How many s, p, d, f and g electrons does U³⁸⁺ have?

U³⁸⁺ (xenon-like uranium) has 54 electrons and a fixed nucleus, with H = Σᵢ(−½∇ᵢ² − 92/rᵢ) + W (continuum, nonrelativistic, atomic units), where W sums 1/rᵢⱼ over 1431 pairs. Let n count the electrons with orbital angular momentum l. Bound ⟨n⟩ in an exact ground state, of energy E.

Bounds are rounded outwards (lower ones down, upper ones up). The gap and percentages come from the printed numbers.

The Hartree–Fock determinant [Kr] 4d¹⁰ 4f⁸ ⁷F gives E ≤ −24878. So for any number t, a lower bound L on H + tn gives, in the ground state, t⟨n⟩ ≥ L − E ≥ L + 24878. Smearing the 54 electrons to Gaussians of width s lowers their repulsion, and their difference from a screening charge (charges q shaped like exp(−r²/a²)) has a positive Coulomb energy. Dropping that square gives Onsager's inequality W ≥ Σᵢu(rᵢ) − D, with u(r) = maxₛ[Σq erf(r/√(a² + s²))/r − 1/(√(2π)s)] and D = ΣΣqq′/√(π(a² + a′²)). That leaves independent electrons, whose lowest levels we add up. At t = 0, (q, a) = (1.7, 0.016), (5.6, 0.044), (15.3, 0.11), (31.1, 0.28) gives D ≤ 6583.81 (the unrounded sum of self-energies near 72.1, 284, 849, 1378 and cross terms near 229, 264, 213, 816, 693, 1785). At a few radii, with one term for each Gaussian and the smeared electron's self-energy last, adding the terms as rounded:

r | best s | u(r) | screened charge 92 − ru
0.01 | 0.011 | 91 + 137 + 156 + 125 − 36 = 473 | 87.3
0.02 | 0.014 | 69 + 129 + 154 + 125 − 28 = 449 | 83.0
0.05 | 0.023 | 33.6 + 94.7 + 144.1 + 123.6 − 17.3 = 378.7 | 73.1
0.1 | 0.036 | 17.0 + 55.3 + 119.1 + 119.3 − 11.1 = 299.6 | 62.0
0.2 | 0.063 | 8.5 + 28.0 + 74.5 + 105.1 − 6.3 = 209.8 | 50.0
0.5 | 0.16 | 3.40 + 11.20 + 30.59 + 60.44 − 2.49 = 103.14 | 40.4
1 | 0.41 | 1.70 + 5.60 + 15.29 + 30.96 − 0.97 = 52.58 | 39.4

Lower bounds on the filled levels of −½∇² − 92/r + u are 1s² −3775.40, 2s² −704.52, 2p⁶ −685.26, 3s² −218.07, 3p⁶ −208.42, 3d¹⁰ −190.05, 4s² −90.37, 4p⁶ −85.80, 4d¹⁰ −77.25, 4f⁸ −65.68, so E ≥ −18652.04 − 6583.81 ≥ −25236. That gap, 358 or 1.4% of the upper bound's size, gets divided by t, so t can't be small, while a large t distorts the atom.

The term tn shifts every level of one l by t, so t > 0 bounds the count from below and t < 0 from above. Each time the screening is refitted and the levels are refilled. An l that the determinant leaves empty is only lowered. The table has the best t tried from a round series, and, if that gives information, a smaller and a larger one.

l | t | L | count
s | 200 | −24081 | ≥ 3.9
s | 500 | −22881 | ≥ 3.9
s | 1000 | −21584 | ≥ 3.2
s | −30 | −25502 | ≤ 20.8
s | −70 | −26029 | ≤ 16.5
s | −150 | −28088 | ≤ 21.4
p | 70 | −24275 | ≥ 8.6
p | 150 | −23315 | ≥ 10.4
p | 300 | −22302 | ≥ 8.5
p | −20 | −25597 | ≤ 36.0
p | −50 | −26329 | ≤ 29.1
p | −100 | −27980 | ≤ 31.1
d | 70 | −24347 | ≥ 7.5
d | 150 | −23550 | ≥ 8.8
d | 300 | −23393 | ≥ 4.9
d | −30 | −25874 | ≤ 33.2
d | −70 | −27054 | ≤ 31.1
d | −150 | −29927 | ≤ 33.7
f | 7000 | −25070 | ≥ −0.1 (no information)
f | −20 | −25446 | ≤ 28.4
f | −50 | −25907 | ≤ 20.6
f | −100 | −27189 | ≤ 23.2
g | −20 | −25236 | ≤ 17.9
g | −50 | −25361 | ≤ 9.7
g | −100 | −26439 | ≤ 15.7

With the p levels raised by 150, (q, a) = (1.7, 0.016), (6.3, 0.047), (16, 0.12), (29.7, 0.28) gives D ≤ 6603.28 and, per electron, the lower bounds 1s² −3778.65, 2s² −704.75, 2p⁶ −535.94, 3s² −217.10, 3d¹⁰ −189.14, 4s² −89.97, 4d¹⁰ −76.81, 4f¹⁴ −65.00, 3p⁶ −57.51, so H + tn ≥ −16711.14 − 6603.28 ≥ −23315. Compared with t = 0, the filling has 6 more in 4f, with 6 fewer in 4p. Hence the p count is ≥ (−23315 + 24878)/150 ≥ 10.4.

With the d levels raised by 150, (q, a) = (2, 0.017), (6.5, 0.049), (21.1, 0.14), (24, 0.35) gives D ≤ 6195.37 and, per electron, the lower bounds 1s² −3790.29, 2s² −716.80, 2p⁶ −698.25, 3s² −225.63, 3p⁶ −216.30, 4s² −94.63, 4p⁶ −90.16, 4f¹⁴ −70.44, 5s² −50.53, 3d¹⁰ −48.76, 5p² −48.39, so H + tn ≥ −17354.56 − 6195.37 ≥ −23550. Compared with t = 0, the filling has 6 more in 4f, 2 more in 5s and 2 more in 5p, with 10 fewer in 4d. Hence the d count is ≥ (−23550 + 24878)/150 ≥ 8.8.

With the g levels lowered by 50, (q, a) = (1.8, 0.016), (6.5, 0.048), (17.6, 0.12), (27.7, 0.37) gives D ≤ 5954.75 and, per electron, the lower bounds 1s² −3792.42, 2s² −721.01, 2p⁶ −701.90, 3s² −232.55, 3p⁶ −223.16, 3d¹⁰ −205.38, 4s² −98.42, 4p⁶ −94.01, 5g¹⁸ −86.02, so H + tn ≥ −19405.38 − 5954.75 ≥ −25361. Compared with t = 0, the filling has 18 more in 5g, with 10 fewer in 4d and 8 fewer in 4f. Hence the g count is ≤ (−25361 + 24878)/(−50) ≤ 9.7.

Taking the best rows, and that each count lies between 0 and 54:

l | determinant | certified
s | 2 + 2 + 2 + 2 | 3.9 to 16.5
p | 6 + 6 + 6 | 10.4 to 29.1
d | 10 + 10 | 8.8 to 31.1
f | 8 | 0.0 to 20.6
g | 0 | 0.0 to 9.7

The lower bounds account for 23.1 of the 54 electrons, or 43%. The table shows a positive mean count for s, p and d, and leaves that open for f and g.